Two-electron density-matrix bounds for singlet AuN, (12e, 8o)

The bond length is set to 1.83 Å. H is the Coulomb Hamiltonian of 12 electrons in the 8 natural orbitals of a ¹A₁ CASSCF/def2-TZVP (core potential on Au) solution, with 7 inner orbitals (4 a₁, 1 a₂, 1 b₁, 1 b₂) kept full. This finite model is defined by its integrals in double precision, and its lower bounds say nothing about the continuum.

Orbitals (C2v labels; main atomic weights):
1 (a₁): N 2sσ
2 (a₁): σ on Au; Au 5d 57%, Au 6s 34%
3 (b₁), 4 (b₂): Au 5dπ
5 (a₁): σ; N 2p 61%, Au 6s 18%
6 (b₁), 7 (b₂): N 2pπ
8 (a₁): σ*; Au 6s 41%, N 2p 37%

The determinant Φ with occupations |22222200⟩ lies at −189.0447 hartree. E is H's lowest singlet eigenvalue, in millihartree (mEh) from there, and −E will be called the correlation energy. How closely does each positivity condition bound E, and what does it forbid?

Energy bounds are rounded outwards (lower ones down, upper ones up). The gaps and percentages that follow come from the printed numbers, and are rounded down where marked ≥.

⟨H⟩ is linear in the one- and two-electron density matrices (the moments), so its minimum under conditions that every state obeys is a lower bound, here certified in interval arithmetic. The minimizing moments are called the optimum. With annihilators a, occupations n = a†a and their total N, ⟨B†B⟩ ≥ 0 for any linear combination B of monomials aa (D), a†a† (Q) or a†a (G). For aaa (T1) or a†aa (T2), the three-electron terms cancel in ⟨B†B + BB†⟩ ≥ 0. The moments are spin-invariant, and obey the sum rules ⟨X(N − 12)⟩ = ⟨XS_z⟩ = 0 for X = 1 or a†a. So the 12 electrons form 21 singlet and 45 triplet pairs, and the 4 holes 3 and 3. The 352 distinct moments fill blocks of these sizes.
operators | A₁ | A₂ | B₁ | B₂
D, Q, spin 0 | 16 | 4 | 8 | 8
D, Q, spin 1 | 8 | 4 | 8 | 8
G, spin 0 | 24 | 8 | 16 | 16
G, spin 1 | 24 | 8 | 16 | 16
T1, spin 1/2 | 52 | 32 | 42 | 42
T1, spin 3/2 | 12 | 16 | 14 | 14
T2, spin 1/2 | 160 | 96 | 128 | 128
T2, spin 3/2 | 64 | 48 | 56 | 56

Full CI (104 ¹A₁ functions) gives a state Ψ with the leading weights |22222200⟩ 0.468, |22222020⟩ 0.468, |22211211⟩ 0.015, |22121121⟩ 0.015, |22220202⟩ 0.011, |22220022⟩ 0.011 and occupations 1.998, 1.996, 1.975, 1.975, 1.922, 1.024, 1.024, 0.085. With such a weight, Φ may lie well above the Hartree–Fock determinant, which would make relative gaps look smaller. Another singlet lies only about 4.5 mEh higher, so an optimum may resemble a mixture of states more than Ψ. Ψ proves E ≤ −92.422 and is numerically exact, so a lower bound's gap to that is its own slack. Among cheaper upper bounds, CISD (31 functions) gives −76.3 and CISDT (67 functions) gives −84.1.

In the ladder, Pauli caps each spin orbital at one electron. An eigenvalue is the least value of a condition's mean square over B with coefficients of norm 1, and the last column has those below −10⁻⁵ of the next two conditions, at each optimum.
conditions | E ≥ | gap | gap over −E | seconds | eigenvalues
D | −11728 | 11635.578 | 12590% | 0.05 | Q −5.0, G −30
D+Pauli | −9294 | 9201.578 | 9956% | 0.04 | Q −1.0, G −9.9
DQ | −355 | 262.578 | 284% | 0.08 | G −0.54, T1 −0.20
DG | −186.9 | 94.478 | 102% | 0.1 | Q −0.30, T1 −0.26
DQG | −97.31 | 4.888 | 5.3% | 0.2 | T1 −0.0077, T2 −0.010
DQG+T1 | −96.98 | 4.558 | 4.9% | 0.3 | T2 −0.0052
DQG+T2 | −93.539 | 1.117 | 1.2% | 1.6 | –
DQG+T1+T2 | −93.539 | 1.117 | 1.2% | 2.0 | –

D alone lets orbital 1 [N 2sσ] hold 4.89 electrons, and Pauli closes 21% of the D gap.

The D+Pauli optimum violates Q, for example on orbitals 3, 4 [Au 5dπ]. For B = a†₃↑a†₄↓, B†B = (1−n₃↑)(1−n₄↓) = 1 − n₃↑ − n₄↓ + n₃↑n₄↓ has the rounded mean 0.000 in Ψ, but −0.933 in that optimum. In all, Q closes 97% of the D+Pauli gap. Imposing this inequality alone gives E ≥ −9252, or 0.5% of the gain from Q. All of Q on these 2 orbitals gives E ≥ −9210, or 0.9% of that gain.

The DQ optimum violates G, for example on orbital 8 [σ*]. For B = a†₈↑a₈↓, B†B = (1−n₈↑)n₈↓ = n₈↓ − n₈↑n₈↓ has the mean 0.017 in Ψ, but −0.139 in that optimum. In all, G closes 98% of the DQ gap. Imposing this inequality alone gains next to nothing.

The DG optimum violates Q, for example on orbitals 1 [N 2sσ] and 6, 7 [N 2pπ]. Take B₁ = a†₇↑a†₇↓, B₂ = a†₆↑a†₆↓ and B₃ = a†₁↑a†₁↓.
rounded mean of | Ψ | DG
B₁†B₁ = (1−n₇↑)(1−n₇↓) = 1 − n₇↑ − n₇↓ + n₇↑n₇↓ | 0.480 | 0.236
B₂†B₂ = (1−n₆↑)(1−n₆↓) = 1 − n₆↑ − n₆↓ + n₆↑n₆↓ | 0.480 | 0.236
B₃†B₃ = (1−n₁↑)(1−n₁↓) = 1 − n₁↑ − n₁↓ + n₁↑n₁↓ | 0.001 | 0.025
B₁†B₂ = a₇↓a₇↑a†₆↑a†₆↓ = a†₆↑a†₆↓a₇↓a₇↑ | −0.480 | −0.214
B₁†B₃ = a₇↓a₇↑a†₁↑a†₁↓ = a†₁↑a†₁↓a₇↓a₇↑ | 0.000 | −0.137
B₂†B₃ = a₆↓a₆↑a†₁↑a†₁↓ = a†₁↑a†₁↓a₆↓a₆↑ | 0.000 | −0.137
For B = B₁ + B₂ + B₃, the last column gives ⟨B†B⟩ = 0.236 + 0.236 + 0.025 − 2×0.214 − 2×0.137 − 2×0.137 = −0.479, against 0.001 in Ψ. In all, Q closes 95% of the DG gap. Imposing this 3×3 block alone gives E ≥ −166.7, or 23% of the gain from Q. All of Q on these 3 orbitals gives E ≥ −166.3, or 23% of that gain.

The DQG optimum violates T1, for example on orbitals 2 [σ on Au], 5 [σ], 6, 7 [N 2pπ] and 8 [σ*]. Take B₁ = a₅↑a₂↓a₂↑, B₂ = a₆↓a₆↑a₅↑, B₃ = a₇↓a₇↑a₅↑ and B₄ = a₈↓a₈↑a₅↑ (braces are anticommutators).
rounded mean of | Ψ | DQG
{B₁†, B₁} = n₂↑n₂↓n₅↑ + (1−n₂↑)(1−n₂↓)(1−n₅↑) = 1 − n₂↑ − n₂↓ − n₅↑ + n₂↑n₂↓ + n₂↑n₅↑ + n₂↓n₅↑ | 0.9587 | 0.9509
{B₂†, B₂} = n₅↑n₆↑n₆↓ + (1−n₅↑)(1−n₆↑)(1−n₆↓) | 0.4949 | 0.4943
{B₃†, B₃} = n₅↑n₇↑n₇↓ + (1−n₅↑)(1−n₇↑)(1−n₇↓) | 0.4949 | 0.4943
{B₄†, B₄} = n₅↑n₈↑n₈↓ + (1−n₅↑)(1−n₈↑)(1−n₈↓) | 0.0032 | 0.0031
{B₁†, B₂} = [n₅↑ + (1−n₅↑)]a†₂↑a†₂↓a₆↓a₆↑ = a†₂↑a†₂↓a₆↓a₆↑ | 0.0000 | 0.0000
{B₁†, B₃} = [n₅↑ + (1−n₅↑)]a†₂↑a†₂↓a₇↓a₇↑ = a†₂↑a†₂↓a₇↓a₇↑ | 0.0000 | 0.0000
{B₁†, B₄} = [n₅↑ + (1−n₅↑)]a†₂↑a†₂↓a₈↓a₈↑ = a†₂↑a†₂↓a₈↓a₈↑ | −0.0375 | −0.0403
{B₂†, B₃} = [n₅↑ + (1−n₅↑)]a†₆↑a†₆↓a₇↓a₇↑ = a†₆↑a†₆↓a₇↓a₇↑ | −0.4800 | −0.4745
{B₂†, B₄} = [n₅↑ + (1−n₅↑)]a†₆↑a†₆↓a₈↓a₈↑ = a†₆↑a†₆↓a₈↓a₈↑ | 0.0001 | −0.0054
{B₃†, B₄} = [n₅↑ + (1−n₅↑)]a†₇↑a†₇↓a₈↓a₈↑ = a†₇↑a†₇↓a₈↓a₈↑ | 0.0001 | −0.0054
For B = B₁ + 4B₂ + 4B₃ + 15B₄, the last column gives ⟨B†B + BB†⟩ = 0.9509 + 16×0.4943 + 16×0.4943 + 225×0.0031 + 8×0.0000 + 8×0.0000 − 30×0.0403 − 32×0.4745 − 120×0.0054 − 120×0.0054 = −0.2230, against 1.0545 in Ψ. In all, T1 closes 6.8% of the DQG gap. Imposing this 4×4 block alone gives E ≥ −97.29, or 6.1% of the gain from T1. All of T1 on these 5 orbitals gives E ≥ −97.26, or 15% of that gain.

The DQG optimum violates T2, for example on orbitals 4 [Au 5dπ], 5 [σ] and 8 [σ*]. Take B₁ = a†₄↓a₅↑a₄↑ and B₂ = a†₈↓a₈↑a₅↑.
rounded mean of | Ψ | DQG
{B₁†, B₁} = n₄↑(1−n₄↓)n₅↑ + (1−n₄↑)n₄↓(1−n₅↑) = n₄↓ − n₄↑n₄↓ + n₄↑n₅↑ − n₄↓n₅↑ | 0.0058 | 0.0049
{B₂†, B₂} = n₅↑n₈↑(1−n₈↓) + (1−n₅↑)(1−n₈↑)n₈↓ | 0.0012 | 0.0006
{B₁†, B₂} = −[n₅↑ + (1−n₅↑)]a†₄↑a†₈↓a₈↑a₄↓ = −a†₄↑a†₈↓a₈↑a₄↓ | −0.0015 | −0.0034
In the last column the cross term's size exceeds the Cauchy–Schwarz limit √(0.0049×0.0006) = 0.0017. For B = B₁ + 2B₂, ⟨B†B + BB†⟩ = 0.0049 + 4×0.0006 − 4×0.0034 = −0.0063, against 0.0046 in Ψ. In all, T2 closes 77% of the DQG gap. Imposing this 2×2 block alone gains next to nothing. All of T2 on these 3 orbitals gives E ≥ −97.28, or 0.8% of the gain from T2.

T2 closes 75% of the DQG+T1 gap. Its eigenvalue −0.0052 at that optimum belongs to B = 0.43 n₅↓a₅↑ − 0.37 n₈↑a₅↑ + 0.32 a†₆↓a₆↑a₅↓ + 0.32 a†₇↓a₇↑a₅↓ − 0.31 a†₈↓a₈↑a₅↓ + …

The optima's moments, here and above, are uncertified. In this selection, n with no arrow counts both spins, and S is an orbital's spin.
rounded mean of | Ψ | DQG+T1+T2 | DQG+T1 | DQG | DQ
n₁ | 1.998 | 1.998 | 1.997 | 1.997 | 1.979
n₂ | 1.996 | 1.996 | 1.994 | 1.995 | 1.987
n₃, n₄ | 1.975 | 1.973 | 1.970 | 1.969 | 1.740
n₅ | 1.922 | 1.915 | 1.907 | 1.906 | 1.569
n₆, n₇ | 1.024 | 1.027 | 1.031 | 1.031 | 1.266
n₈ | 0.085 | 0.091 | 0.100 | 0.101 | 0.453
a†₇↑a†₇↓a₆↓a₆↑ | −0.480 | −0.477 | −0.476 | −0.474 | −0.322
a†₈↑a†₈↓a₅↓a₅↑ | −0.145 | −0.148 | −0.155 | −0.155 | −0.467
a†₇↑a†₇↓a₃↓a₃↑ | 0.038 | 0.039 | 0.043 | 0.042 | 0.143
S₅·S₈ | −0.023 | −0.022 | −0.028 | −0.028 | −0.040
S₃·S₆ | −0.011 | −0.012 | −0.013 | −0.013 | −0.140

So −93.539 ≤ E ≤ −92.422. CISD provably holds at least 76.3/97.31 ≥ 78.4% of the correlation energy by DQG, and 76.3/93.539 ≥ 81.5% by DQG+T1+T2.